One qubit and one mode with transverse coupling

With Pauli matrices X, Y, Z and an untruncated oscillator a, in units of a's quantum,
H = 0.5Z + a†a + 0.5X(a + a†).
Bound the ground energy E from below, by sums of squares and by constraints on the ground state's moments.

Bounds are rounded outwards (lower ones down, upper ones up). Gaps and percentages come from the printed numbers, unless stated otherwise.

H is real and commutes with Z(−1)^(a†a). A Ritz state with up to 6 quanta gives E ≤ −0.63329422, which is S ≈ 0.133 below the uncoupled level at −0.500. Dropping the square A†A with A = 0.5X + a leaves −0.25 + 0.5Z, so E ≥ −0.7500, a gap of 0.88 S.

Any other squares A†A may be dropped too, if what remains acts on the qubit alone. Letting A combine a, a† and qubit operators of the same symmetry gives −0.6423, closing 92% of that gap. Further terms in A, the best pair first:
Za and Za†: −0.63388, 99% closed.

Rounded, such a certificate is H = R + Σ Qᵢⱼvᵢ†vⱼ, with Q positive semidefinite and given by its lower triangle:
v = (X, iY, a, a†, Za, Za†),
Q = [0.302; −0.265, 0.302; 0.193, −0.057, 0.485; 0.057, −0.057, 0, 0.015; −0.057, 0.193, 0.015, 0, 0.485; −0.057, 0.057, 0, −0.015, 0, 0.015].
Expanding reproduces H's terms with oscillators, here up to adjoints:
Xa: 0.193 + 0.057 + 0.193 + 0.057 = 0.5
a†a: 0.485 + 0.015 + 0.485 + 0.015 = 1
iYa: 0.057 − 0.057 + 0.057 − 0.057 = 0
Za†a: 2·0.015 − 2·0.015 = 0
What remains is R = −0.634, so E ≥ −0.634. This short version closes 99% of the first gap.

Allowing every A that is linear in the oscillator is the same as minimizing ⟨H⟩ over moments of degree 2 with all ⟨A†A⟩ ≥ 0, and gives −0.63388. An eigenstate also has ⟨[H, O]⟩ = 0, which that optimum violates. For example, with shares from unrounded bounds:
[H, Xa] = −0.5 − Xa + iYa has the mean 0.0043. Imposed alone, it closes 2.0% of what is left.
[H, iYa] = −0.5Z + Xa − iYa − Za² − Za†a has the mean 0.0043. Imposed alone, it closes under 1% of what is left.
A ground state has ⟨O†[H, O]⟩ ≥ 0 as well, since O cannot lower its energy. One case limits the fourth moment:
O = a²: ⟨Xa†²a + 2a†²a²⟩ ≤ 0.

In the table O runs over the products whose commutator fits the degree, and ⟨Oᵢ†[H, Oⱼ]⟩ is a positive matrix.
constraints | moments | lower bound | gap/S | time
degree 2: squares | 7 | −0.63388 | 0.0044 | 7 ms
and [H, O] | 7 | −0.63371 | 0.0031 | 9 ms
and O†[H, O] | 7 | −0.63371 | 0.0031 | 10 ms
degree 4: squares alone | 17 | −0.63387 | 0.0043 | 10 ms
and O†[H, O] for O = a² | 17 | −0.6332960 | 1.3e-5 | 10 ms
and [H, O] | 17 | −0.6332955 | 9.6e-6 | 10 ms
and O†[H, O] | 17 | −0.63329424 | 1.5e-7 | 20 ms
Squares of degree 4 alone gain nothing beyond numerical accuracy, as their quartic terms cannot cancel. The solver's residuals are bounded with the ground state's ‖aᵏψ‖ ≤ 0.5ᵏ, which follows from taking those powers for O. Maximizing ⟨H⟩ under the last row's constraints gives E ≤ −0.6332942 with no trial state.

With ⟨H⟩ held below the Ritz bound, the sixth row encloses these moments of the equal mixture of ground states:
moment | first row's optimum (uncertified) | proved
⟨Z⟩ | −0.866 | [−0.8677, −0.8676]
⟨Xa⟩ | −0.288 | [−0.2842, −0.2841]
⟨a²⟩ | 0.144 | [0.1420, 0.1421]
⟨a†a⟩ | 0.087 | [0.0846, 0.0847]